First hole band in a continuum model of twisted bilayer MoS₂ at 2°, with a 2 meV bias

Take a moiré period of 9.1 nm and a mass of 0.55 mₑ, rounded so that a wave p = (h, j), in reciprocal vectors 60° apart, costs 44|p|² = 44(h² + hj + j²) meV. Summing over g = (1, 0), (−1, 1), (0, −1), and with illustrative couplings, one valley's holes see −16 Σ cos(g·r + 128°) + 1 in layer 1 and −16 Σ cos(g·r − 128°) − 1 in layer 2. Tunnelling out of layer 2 multiplies by −13 Σ exp(iq·r), over q = (−1/3, −1/3), (2/3, −1/3), (−1/3, 2/3). Bloch vector k has p = k + G + K in layer 1 and k + G − K in layer 2, with K = (1/3, 1/3). G is any reciprocal vector. With bands E₁(k) ≤ E₂(k) ≤ …, bound the first one's width W and the gap Δ = min E₂ − max E₁, and test whether the band is topological.

Bounds not marked as approximate are rounded outwards (lower ones down, upper ones up), scaled squared distances up and margins down. Percentages and bounds on W and Δ come from the printed numbers.

The potential is at least −48.6 and the tunnelling at most 39 in norm, so H ≥ 44|p|² − 87.6. Using that on the waves beyond a cutoff, in the Schur complement, gives a lower matrix to set against Ritz's. At Γ and ±K, combine each wave with its turns by 120°, which takes (1, 0) to (−1, 1), and by 240°, weighted by 1, ωᵐ and ω²ᵐ, with ω = exp(2πi/3). H conserves this rotation index m, and the waves with |p|² ≤ 1/3 give these small matrices:

k | m | layer: diagonal entry | size of coupling | lowest level ≤ | with more waves
Γ | 0 | 1: 44/3 + 1 − 16 cos 128° ≈ 25.517; 2: 44/3 − 1 − 16 cos 128° ≈ 23.517 | 26 | −1.50 | [−2.84, −2.83]
Γ | 1 | 1: 44/3 + 1 − 16 cos 248° ≈ 21.66; 2: 44/3 − 1 − 16 cos 248° ≈ 19.66 | 13 | 7.63 | [0.13, 0.14]
Γ | 2 | 1: 44/3 + 1 − 16 cos 8° ≈ −0.18; 2: 44/3 − 1 − 16 cos 8° ≈ −2.18 | 13 | −14.21 | [−15.67, −15.66]
K | 0 | 1: 44/3 + 1 − 16 cos 128° ≈ 25.52; 2: −1 | 13√3 | −13.87 | [−18.71, −18.70]
K | 1 | 1: 44/3 + 1 − 16 cos 8° ≈ −0.178 | – | −0.17 | [−9.84, −9.83]
K | 2 | 1: 44/3 + 1 − 16 cos 248° ≈ 21.6604 | – | 21.67 | [7.15, 7.16]
−K | 0 | 1: 1; 2: 44/3 − 1 − 16 cos 128° ≈ 23.52 | 13√3 | −12.91 | [−17.46, −17.45]
−K | 1 | 2: 44/3 − 1 − 16 cos 8° ≈ −2.178 | – | −2.17 | [−11.61, −11.60]
−K | 2 | 2: 44/3 − 1 − 16 cos 248° ≈ 19.6604 | – | 19.67 | [6.26, 6.27]

In the whole zone |k| ≤ 1/√3, and one lower matrix serves for all levels below −2 if the omitted waves lie higher:

waves | omitted waves at least | upper − lower for E₁ and E₂ at the corners
24 | 44(√(13/3) − 1/√3)² − 87.6 ≈ 12 | up to about 6.1
42 | 44(√(19/3) − 1/√3)² − 87.6 ≈ 78 | up to about 0.071
72 | 44(√(31/3) − 1/√3)² − 87.6 ≈ 218 | up to about 0.00022

The rotations and a mirror with complex conjugation leave 1/6 of the zone, a triangle with corners Γ = (0, 0), K′ = (2/3, −1/3) and K = (1/3, 1/3) (K′ is equivalent to −K). Cut it into cells, and let μ ≤ E₁ be the lower matrix's least eigenvalue. For any point c, μ − 44|k − c|² is concave in k, so its least value at the corners bounds the whole cell. With rounded entries, four triangles give E₁ ≥ −20.56:

corners | μ there | c | 44 × squared distance to c | least difference
Γ, (1/3, −1/6), (1/6, 1/6) | −15.67, −16.73, −17.26 | (0.21, 0.02) | 2.15, 1.19, 0.75 | −18.01
(1/6, 1/6), (1/3, −1/6), K | −17.26, −16.73, −18.71 | (0.33, 0.13) | 0.97, 3.83, 1.85 | −20.56
(1/3, −1/6), (1/2, 0), K | −16.73, −17.67, −18.71 | (0.33, 0.13) | 3.83, 1.05, 1.85 | −20.56
(1/3, −1/6), K′, (1/2, 0) | −16.73, −17.46, −17.67 | (0.53, −0.16) | 1.77, 1.11, 0.96 | −18.63

From above, freeze each cell's lowest state at its centre. Its energy is convex in k, so the corners prove E₁ ≤ −13.16:

corners | frozen state's energy there
Γ, (1/3, −1/6), (1/6, 1/6) | −14.04, −15.28, −15.65
(1/6, 1/6), (1/3, −1/6), K | −16.93, −13.16, −16.59
(1/3, −1/6), (1/2, 0), K | −13.48, −17.36, −16.28
(1/3, −1/6), K′, (1/2, 0) | −15.71, −16.28, −16.21

E₂ is bounded from below like E₁, after adding to the lower matrix a large multiple of the projector on the centre's lowest state, which has rank one. Conversely, E₁ ≤ −18.70009 at K, E₁ ≥ −15.66926 at Γ and E₂ ≤ −11.60087 at −K, so Δ ≤ 4.06839 and W ≥ 3.03083. The slack is the distance to that, as a share of it. Now bisect the worst cell repeatedly, each half keeping its parent's bound if that is better. Here the corner values and distances aren't rounded.

triangles, at most | min E₁ ≥ | max E₁ ≤ | min E₂ ≥ | W ≤ | slack | time
4 | −20.56 | −13.16 | −14.07 | 7.40 | 144% | 0.2 s
16 | −18.72 | −15.54 | −11.83 | 3.18 | 4.9% | 0.7 s
64 | −18.70017 | −15.66922 | −11.60191 | 3.03095 | 0.0040% | 3.1 s

So 3.03083 ≤ W ≤ 3.03095 and 4.06731 ≤ Δ ≤ 4.06839 meV. The band is isolated, with Δ/W ≥ 1.3, and has m = 2, 0 and 0 at Γ, K and −K. Up to sign, their sum is the Chern number modulo 3, so it isn't zero.

As the bias (half of which is added to layer 1, and half taken from the last layer) varies from its 2 meV, these are the lowest state's m and the least margin by which it lies below the next:

bias | Γ | K | −K
0 | 2, by 11 | 0, by 7.3 | 0, by 7.3
5 | 2, by 12 | 0, by 11 | 0, by 3.6
15 | 2, by 14 | 0, by 19 | 1, by 3.0
40 | 2, by 19 | 0, by 37 | 1, by 14
80 | 2, by 22 | 0, by 42 | 1, by 20

So bands 1 and 2 touch at −K between 5 and 15.